Extinction rate of a population with double branching, hopping and death by crowding

Each site of an infinite chain is empty (0) or holds a particle (1). Strings of adjacent sites change as follows:
1 → 0 at rate 1
010 → 111 at rate 0.25
10 → 01 and 01 → 10 at rate 0.5 each
111 → 101 at rate 1.5
Bound the gap α above the empty state: the supremum of the rates at which the mean particle number decays exponentially from every finite start.

Bounds are rounded outwards (lower ones down, upper ones up). Percentages come from the printed bounds.

Let [w] count the occurrences of a pattern w, with * for any site, and let a prime denote the expected rate of change. Empty sites can be eliminated, as in [10] = [1] − [11]. Then
[1]′ = −0.5[1] − [11] − [111]
[11]′ = 0.5[1] − 4[11] + 1.5[1*1] − 3[111] − 0.25[1*11] − 0.25[11*1] + 0.5[1111]
[1*1]′ = 0.25[1] + 0.5[11] − 4[1*1] + 0.25[111] + 1.5[1**1] − 0.25[1*11] − 0.25[11*1] − 3[1111] − 0.25[1**11] + 0.25[1*111] − 0.25[11**1] + 0.25[111*1]
[111]′ = 0.25[1] − 0.5[11] + 0.5[1*1] − 5.75[111] + 0.5[1*11] + 0.5[11*1] − 3[1111] − 0.5[11*11] + 0.5[11111]

Lower bounds. These equations need not close. It is enough to find a combination F, at least a multiple of the particle number, with F′ ≤ −γF in every finite configuration; then α ≥ γ.
- F = [1] has F′ = −0.5[1] − [11] − [111]. On the configurations 1, 11, 101, 111, 1001, 1011, 1101, 1111, −F′/F is 0.50, 1.00, 0.50, 1.50, 0.50, 0.83, 0.83, 1.75. In general −F′ − 0.5F = [11] + [111] ≥ 0, so α ≥ 0.5.
- F = 10[1] − 3[11] = 7[1] + 3[01] has F′ = −6.5[1] + 2[11] − 4.5[1*1] − [111] + 0.75[1*11] + 0.75[11*1] − 1.5[1111]. On the configurations 1, 11, 101, 111, 1001, 1011, 1101, 1111, −F′/F is 0.65, 0.65, 0.88, 0.88, 0.65, 0.79, 0.79, 1.00. In general −F′ − 0.64F = 0.06[1] + 0.04[010] + 3[101] + 5.46[111] + 0.75[0101] + 0.75[1010] ≥ 0, so α ≥ 0.64.
- F = 15[1] − 5[11] − 2[1*1] + [111] = 9[1] + 4[01] + 2[001] + [011] has F′ = −10.25[1] + 3.5[11] + [1*1] − 6.25[111] − 3[1**1] + 2.25[1*11] + 2.25[11*1] + 0.5[1111] + 0.5[1**11] − 0.5[1*111] + 0.5[11**1] − 0.5[11*11] − 0.5[111*1] + 0.5[11111]. On the configurations 1, 11, 101, 111, 1001, 1011, 1101, 1111, −F′/F is 0.68, 0.68, 0.70, 0.85, 0.78, 0.71, 0.71, 0.91. In general −F′ − 0.68F = 0.41[101] + 3.88[111] + 0.05[0010] + 2[0111] + 2[1001] + 0.2[1011] + 0.75[1101] + 0.5[01001] + 0.5[01011] + 0.5[10010] ≥ 0, so α ≥ 0.68.

Upper bounds. Ending the process once its particles span more than 3 sites only speeds the decay. The shapes 1, 11, 101, 111 then have the generator G = [[−1.25,0,0,0.25], [2,−3,1,0], [2,1,−4.5,0], [0,2,2.5,−5.5]]. The vector f = (25, 36, 24, 29) has −Gf = (24, 34, 22, 27.5) ≤ 0.960f, so α ≤ 0.960. Widths 2, 4, 6, 9, 12 with f optimized give 1.25, 0.830, 0.741, 0.7141, 0.71045 (the last in 4 s).

An F with F′ ≥ −γF likewise gives α ≤ γ. Linear programs over the patterns up to each length, verified in integers, give:
length | α ≥ | α ≤ | seconds
1 | 0.500 | 2.50 | 0.2
2 | 0.649 | 1.19 | 0.2
3 | 0.692 | 0.850 | 0.2
4 | 0.7071 | 0.769 | 0.2
5 | 0.7094 | 0.736 | 0.3
6 | 0.70980 | 0.723 | 0.7
8 | 0.70989 | 0.7130 | 16

So 0.70989 ≤ α ≤ 0.71045, a width of 0.079% of the upper bound. Counts of single sites reach 70% of the upper bound.